Temple's bound for Li₂H₄⁹⁺ as a piece of the body-centred cubic lattice

Nuclei 1–6, of charges 3, 1, 1, 1, 1, 3, are fixed at (0,0,0), (0,2,2), (1,1,1), (1,1,3), (2,0,2) and (2,2,4), in units of 0.5/√3. An electron in ℝ³, at distances r₁, …, r₆ from them, has H = −½Δ − 3/r₁ − 1/r₂ − 1/r₃ − 1/r₄ − 1/r₅ − 3/r₆ in atomic units. We enclose its ground energy E from a trial function's mean ⟨H⟩ and variance σ².

Bounds are rounded outwards (lower ones down, upper ones up), and gaps come from the printed numbers. Each basis's ⟨H⟩ and Eckart's numerator are rounded up, and ρ and Eckart's denominator down.

The point group C₂h makes the sites within {1,6}, {2,5} and {3,4} equivalent. The distances, which the sums use unrounded, are
site | to 1 | to 2 | to 3 | to 4 | to 5 | to 6 | others' charge/distance, summed | ⟨H⟩ in its 1s orbital
1 | 0 | 0.816 | 0.5 | 0.957 | 0.816 | 1.41 | 7.62 | −11.8
2 | 0.816 | 0 | 0.5 | 0.5 | 0.816 | 0.816 | 12.6 | −7.82
3 | 0.5 | 0.5 | 0 | 0.577 | 0.5 | 0.957 | 14.9 | −8.08

The ground state has no node, so the group leaves it unchanged, and all trial functions below are invariant too. If ρ is at most the next level of that symmetry, then ⟨(H−E)(H−ρ)⟩ ≥ 0, so E ≥ ⟨H⟩ − σ²/(ρ − ⟨H⟩) once ⟨H⟩ < ρ. Birman–Schwinger with N Sturmian shells on each of the 6 sites and a bounded tail certifies these floors under the first three such levels:
N | lowest | second | third | time
2 | −15.6 | −11.3 | −7.64 | 20 ms
4 | −14.0 | −8.70 | −6.02 | 10 ms
6 | −13.8 | −8.20 | −5.88 | 40 ms
8 | −13.8 | −8.08 | −5.85 | 90 ms
12 | −13.8 | −8.01 | −5.83 | 1.5 s
13 | −13.74 | −8.002 | −5.823 | 2.3 s
So take ρ = −8.01.

As a first trial function u, add up
9e^(−4rᵢ²) + 10e^(−25rᵢ²) for i = 1,6;
4e^(−4rᵢ²) + 2e^(−25rᵢ²) for i = 2,5;
e^(−0.8rᵢ²) + 10e^(−4rᵢ²) + 3e^(−25rᵢ²) for i = 3,4.
With T = −½Δ and V = T − H, normalized u has ⟨T⟩ = 4.02, ⟨V⟩ = 17.66, ‖Tu‖² = 49.9, 2⟨Tu,Vu⟩ = 210.3 and ⟨V²⟩ = 359.7. So ⟨H⟩ is in [−13.65, −13.64] and σ² = ‖Hu‖² − ⟨H⟩² ≈ 49.9 − 210.3 + 359.7 − 186.1, from unrounded integrals, is at most 13.3, which gives E ≥ −13.65 − 13.3/5.63 ≥ −16.1.

Now give each site Gaussians with exponents 0.2×2.5ʲ, j = 0–31 for s, 1–10 for p, 1–6 for d and 2–4 for f, and keep their combinations of that symmetry; the interval integrals take 7.5 s. Temple uses the Ritz vector, and Lehmann's bound is Temple's maximized over the basis, which grows in j or in angular momentum, whichever gives the smaller σ². The split is the percentage of σ² within 0.04 of a site, from 0.04 to 0.4, and beyond 0.4 (uncertified).
basis | size | ⟨H⟩ | σ² ≤ | split | Temple | Lehmann | its gap/(−E)
s, j≤3 | 12 | −13.37 | 16.6 | 36/53/11 | −16.5 | −15.2 | 13%
s, j≤6 | 21 | −13.667 | 11.0 | 78/19/3 | −15.62 | −14.45 | 5.7%
s, j≤10 | 33 | −13.675 | 3.08 | 63/29/8 | −14.22 | −14.07 | 2.9%
s, j≤15 | 48 | −13.675 | 1.36 | 17/64/19 | −13.92 | −13.89 | 1.6%
sp, j≤15 | 98 | −13.7285 | 0.219 | 93/6/1 | −13.767 | −13.751 | 0.16%
sp, j≤20 | 113 | −13.72855 | 0.0372 | 58/34/8 | −13.7351 | −13.7344 | 0.043%
sp, j≤25 | 128 | −13.72855 | 0.0184 | 15/68/17 | −13.7318 | −13.7315 | 0.021%
spd, j≤25 | 182 | −13.728759 | 0.00301 | 71/18/11 | −13.72929 | −13.72926 | 0.0036%
spd, j≤31 | 200 | −13.728759 | 0.00106 | 18/51/31 | −13.72895 | −13.72893 | 0.0012%
spdf, j≤31 | 233 | −13.728764 | 0.000770 | 28/60/12 | −13.72890 | −13.72888 | 0.00084%
In the last row Temple's bound is 0.000770/5.72 ≈ 0.00013 under ⟨H⟩, and beats the Sturmian floor −13.74.

Raising the top exponent from 186265 to 1.8×10⁷ divides σ² by 5.9 and lifts Temple's bound by 0.032, while the unrounded ⟨H⟩ moves by 4×10⁻⁸. A missing cusp costs variance in proportion to (charge × ψ)² at the site. The best ψ has |ψ| = 1.6 at {1,6}, |ψ| = 0.87 at {2,5} and |ψ| = 1.3 at {3,4}, which, counting every site, predicts shares of 90%, 3% and 7%; within 0.04 of the sites, the row sp, j≤15 has 90%, 3% and 7%. In the row s, j≤6, Lehmann's vector cuts Temple's error, measured from −13.728764, 2.6-fold although only 76% of it is the wanted state; 22% is the last row's second Ritz state, at −7.98.

Leaving out some of the 233 functions moves the two unrounded bounds as follows:
left out | ⟨H⟩ rises by | Lehmann falls by
j>10 | 3.9×10⁻⁵ | 0.097
exponents up to 0.5 | 3.7×10⁻⁷ | 1.0×10⁻⁶
p | 0.00050 | 0.010
d | 9.7×10⁻⁵ | 0.0015
f | 5.0×10⁻⁶ | 4.5×10⁻⁵
those on {1,6} | 0.093 | 0.082
those on {2,5} | 0.0038 | 0.024
those on {3,4} | 0.011 | 0.078

With ρ = −11.3 from N = 2, Temple's last gap would be 0.00032 in place of 0.00013. Ignoring symmetry, ρ couldn't exceed the first excited level, about −11.61 (uncertified), which would widen the gap at least 2.6-fold. Lehmann's method with two levels under ρ = −5.83 gives E ≥ −13.72885. Its floor for the second level of this symmetry, with the second Ritz value, puts that level in [−7.97625, −7.97600], which is [5.75251, 5.75285] above E. By Eckart's inequality, at most (⟨H⟩ − E)/(ρ − E) ≤ 8.6×10⁻⁵/5.71 ≤ 1.6×10⁻⁵ of the last Ritz vector's squared norm lies outside the true state. Altogether −13.72885 ≤ E ≤ −13.728764.